A nuclear rotor with two frozen quasiparticles at spin 13: bounds from sums of squares

A rigid core with rotational constants a_k = 4, 4, 1 carries a fixed angular momentum j = (9/2, 0, 9/2). Its energy is Σ a_k (S_k − j_k)², less the constant 101.25. On the 27 states of S = 13, with [S_x, S_y] = iS_z,
H = 4 S_x² + 4 S_y² + S_z² − 36 S_x − 9 S_z.
Bound the lowest eigenvalue E.

Bounds are rounded outwards (lower ones down, upper ones up). Gaps and percentages come from the printed numbers, unless stated otherwise.

A coherent state along the unit vector n has ⟨S_x²⟩ = 162.5 n_x² + 6.5, so ⟨H⟩ = 650 n_x² + 650 n_y² + 162.5 n_z² − 468 n_x − 117 n_z + 58.5. At n = (0.424, 0, √0.820224), E ≤ 4.247. At the unrounded minimum the curvatures of ⟨H⟩/S are 71.46 and 84.94, so harmonic fluctuations would lower its 4.2463 by (√84.94 − √71.46)²/4, to 4.1008 (uncertified). With m the projection on the unrounded best n, the states m = 12 and 11 lie 78.2 and 152 above m = 13, and |⟨13|H|11⟩| ≈ 4.86. Mixing m ≥ 11 gives E ≤ 4.0904 and m ≥ 9 gives E ≤ 4.0877.

Berezin–Lieb. H is an integral over coherent-state projectors, which resolve the identity, of a function found by S_x → 14 n_x and S_x² → 14·14.5 n_x² − 7. So E is at least that function's minimum on the sphere. The function is 812 n_x² + 812 n_y² + 203 n_z² − 504 n_x − 126 n_z − 63. Adding −135.198 (n² − 1) and completing squares, E ≥ −63 + 135.198 − 252²/676.802 − 63²/67.802 ≥ −80.170.

Real squares. Adding −0.637 times the Casimir S_x² + S_y² + S_z² = 182 gives H − 115.934 = 3.363 S_x² + 3.363 S_y² + 0.363 S_z² − 36 S_x − 9 S_z. Completing each square, E ≥ 115.934 − 18²/3.363 − 4.5²/0.363 ≥ −36.194. Equality would need the sharp values S_x ≈ 5.35, S_y = 0 and S_z ≈ 12.4, against ΔS_x ΔS_y ≥ |⟨S_z⟩|/2 ≈ 6.2.

Complex squares are positive too, and bring in the commutators:
A = 3.2457 S_x + 3.21891 iS_y − 17.94275, A†A = 10.53456849 S_x² + 10.3613815881 S_y² − 116.47356735 S_x − 10.447616187 S_z + 321.9422775625,
B = 0.2457 S_z − 0.1145 iS_y − 2.890545, B†B = 0.01311025 S_y² + 0.06036849 S_z² − 0.02813265 S_x − 1.420413813 S_z + 8.355250397025.
With −0.7543 times the Casimir,
H − 137.2826 = 3.2457 S_x² + 3.2457 S_y² + 0.2457 S_z² − 36 S_x − 9 S_z = A†A/3.2457 + B†B/0.2457 + r S_y² − 17.94275²/3.2457 − 2.890545²/0.2457,
where r = 3.2457 − 3.21891²/3.2457 − 0.1145²/0.2457 ≈ 1.0×10⁻⁷ > 0. So E ≥ 137.2826 − 17.94275²/3.2457 − 2.890545²/0.2457 ≥ 4.0862.

Diagonalization gives E ≤ 4.087608, which is about 0.159 below the best coherent state's 4.2463. Gaps are shares of that 0.159. The ground state's unrounded moments give ⟨A†A/3.2457⟩ ≈ 3.9×10⁻⁵, ⟨B†B/0.2457⟩ ≈ 0.0013 and ⟨r S_y²⟩ ≈ 6.2×10⁻⁷. The harmonic estimate is too high by 8.3%. The best sums of squares of polynomials of degree d in the spin give these bounds, beside the (uncertified) moments of their dual solutions. Each row has its own certificate, which isn't printed, so d = 1 can beat the rounded squares above.
d | operators | E ≥ | gap | ⟨S_x²⟩ | ⟨S_y²⟩ | ⟨S_z²⟩ | ⟨S_x⟩ | ⟨S_z⟩ | time
1 | 4 | 4.086298 | 0.82% | 36.39 | 5.93 | 139.68 | 5.53 | 11.76 | 30 ms
2 | 9 | 4.087607 | 0.00063% | 36.39 | 5.94 | 139.68 | 5.53 | 11.76 | 50 ms
exact | – | 4.087607 | – | 36.39 | 5.94 | 139.68 | 5.53 | 11.76 | –

For other spins, with the linear terms multiplied by S/13, the energy, that scale and each method's gap are below. The row S = 13 uses the figures above, and the others unrounded ones.
S | E ≤ | scale | Berezin–Lieb | real squares | d = 1 | d = 2
3 | 8.677 | 0.0781 | 27829% | 11636% | 3016% | 1.4%
13/2 | 13.058 | 0.0968 | 45078% | 20673% | 0.96% | ≤0.01%
13 | 4.088 | 0.159 | 52992% | 25334% | 0.82% | 0.00063%
26 | −80.416 | 0.289 | 57253% | 27963% | 0.48% | ≤0.01%
52 | −515.633 | 0.552 | 59372% | 29314% | 0.26% | ≤0.01%